Classical spins with pseudo-dipolar and Dzyaloshinskii–Moriya terms on the trillium lattice, with J₁, P₁, D₁ and P₂

The infinite trillium lattice has sites (2,1,−1), (0,0,0), (−1,2,1), (1,−1,2), repeated with periods (4,0,0), (0,4,0) and (0,0,4), with metric R² = x² + y² + z². Each site has a classical unit vector S in three dimensions, and each pair of class 1 has the energy J₁ S·S′ + P₁(n·S)(n·S′) + D₁ n·(S×S′) and each pair of class 2 has the energy P₂(n·S)(n·S′). For the separation (x, y, z) from S to S′, n is the shortest integer vector along it.

class | R² | example | pairs per site
1 | 6 | (2,1,−1) to (0,0,0) | 3
2 | 14 | (0,0,0) to (3,2,1) | 6

Bound the ground-state energy per site, E₀, for (J₁, P₁, D₁, P₂) = (1, −3, −3, −2), (−3, −3, 2, 1), (5, 2, −3, 2) and (−3, 2, 3, −1).

Decimal bounds are rounded outwards (lower ones down, upper ones up). Gaps come from the printed bounds.

The Luttinger–Tisza method relaxes |S| = 1 on every site to ⟨|S|²⟩ = 1 on average. The energy is then a quadratic form in Fourier modes, so E₀ ≥ min λ(k), where λ is the lowest eigenvalue of Λ = ½ Σ M e^(ik·r), summed over the separations r from one sublattice to another, with M the matrix of a bond S·MS′. Here k·r = ux + vy + wz, and the sublattices are those of (0,0,0), (1,−1,2), (2,1,−1) and (−1,2,1). The entries of Λ are too long to list.

Symmetric points of the zone, with some exact eigenvalues, are:
k₁ = (0°, 0°, 0°): 4P₁ + 4D₁ − J₁ − 24P₂, P₁ − J₁ − 2D₁ − 6P₂ (×2), 2D₁ − J₁ − 5P₁ − 2P₂ (×3), and six more
k₂ = (45°, 0°, 0°)
k₃ = (45°, 45°, 0°): 4P₂ − J₁ − 2P₁ (×2), and ten more
k₄ = (45°, 45°, 45°): 4P₁ + 2D₁ + 8P₂ (×4), and eight more

For (1, −3, −3, −2), the largest singular value of M is 17 in class 1 and 28 in class 2, so term by term E₀ ≥ −3·17 − 6·28 = −219.
In floating point, λ = −72.4159, −33.8102, −43.8496, −34 at the symmetric points. The least found is −73.7786, at k = (4.7°, 4.7°, 4.7°). A grid of N steps along each reciprocal period misses at most B(2π/N)²/8, where B sums bounds on Λ's second derivatives in those phases. With B = 369/2, the grids N = 8, 64, 8192 (refined only where needed, in interval arithmetic) have the least λ = −72.4159, −73.7631, −73.77856, and so prove E₀ ≥ −86.7, −73.99, −73.7786, in 20 s. The eigenvector there would need |S|² = (0.7966, 1.0678, 1.0678, 1.0678) on the sublattices.
Noncoplanar spins with periods (4,0,0), (0,4,0), (0,0,4), pointing along [39,39,497] at (0,0,0); [39,−39,497] at (3,2,1); [−39,−39,497] at (1,3,2); [−39,39,497] at (2,1,3), have energies per site, coupling by coupling, of (2.95134, −16.74134, 0.07299, −58.69887) and E ≤ −72.4158. So −73.7786 ≤ E₀ ≤ −72.4158. Relative to the size of the upper bound, the gaps were 202% (terms) and 1.9% (Luttinger–Tisza).

For (−3, −3, 2, 1), the largest singular value of M is 21 in class 1 and 14 in class 2, so term by term E₀ ≥ −3·21 − 6·14 = −147.
Here λ = −25, −28.4429, −35.1210, −8.4853 at the symmetric points. The least found is −35.1210, at k₃. With B = 429/4, the grids N = 8, 64, 8192 each have the least λ = −35.12099, and so prove E₀ ≥ −43.4, −35.26, −35.1210, in 8 s.
Noncoplanar spins, optimized in the 8-site cell with periods (4,0,0), (0,4,4), (0,4,−4) (directions not listed), have energies (−1.90166, −16.32563, −4.59064, −12.30305) and E ≤ −35.1209. So −35.1210 ≤ E₀ ≤ −35.1209. The gaps were 319% (terms) and 0.00028% (Luttinger–Tisza, all from the grid and rounding).

For (5, 2, −3, 2), the largest singular value of M is 17 in class 1 and 28 in class 2, so term by term E₀ ≥ −3·17 − 6·28 = −219.
Here λ = −57, −32.2138, −57.7087, −36 at the symmetric points. The least found is −58.7918, at k = (29.8°, 29.8°, 0°). With B = 1473/8, the grids N = 8, 64, 8192 have the least λ = −58.5919, −58.7904, −58.79177, and so prove E₀ ≥ −72.8, −59.02, −58.7918, in 40 s. The eigenvector there would need |S|² = (0.78, 0.78, 1.22, 1.22) on the sublattices.
Noncoplanar spins, optimized in the 8-site cell with periods (4,0,0), (0,4,4), (0,4,−4) (directions not listed), have energies (4.59186, −4.92223, −0.77770, −56.60065) and E ≤ −57.7087. So −58.7918 ≤ E₀ ≤ −57.7087. The gaps were 279% (terms) and 1.9% (Luttinger–Tisza).

For (−3, 2, 3, −1), the largest singular value of M is 9 in class 1 and 14 in class 2, so term by term E₀ ≥ −3·9 − 6·14 = −111.
Here λ = −28.7883, −19.3408, −32.4471, −12 at the symmetric points. The least found is −34.3606, at k = (17.3°, 17.3°, 17.3°). With B = 759/8, the grids N = 8, 64, 8192 have the least λ = −33.8828, −34.3555, −34.3606, and so prove E₀ ≥ −41.2, −34.47, −34.3607, in 20 s. The eigenvector there would need |S|² = (0.856, 1.048, 1.048, 1.048) on the sublattices.
Noncoplanar spins, optimized in the 8-site cell with periods (4,0,0), (0,4,4), (0,4,−4) (directions not listed), have energies (0.8028, −7.3096, −9.0125, −16.9278) and E ≤ −32.4471. So −34.3607 ≤ E₀ ≤ −32.4471. The gaps were 242% (terms) and 5.9% (Luttinger–Tisza).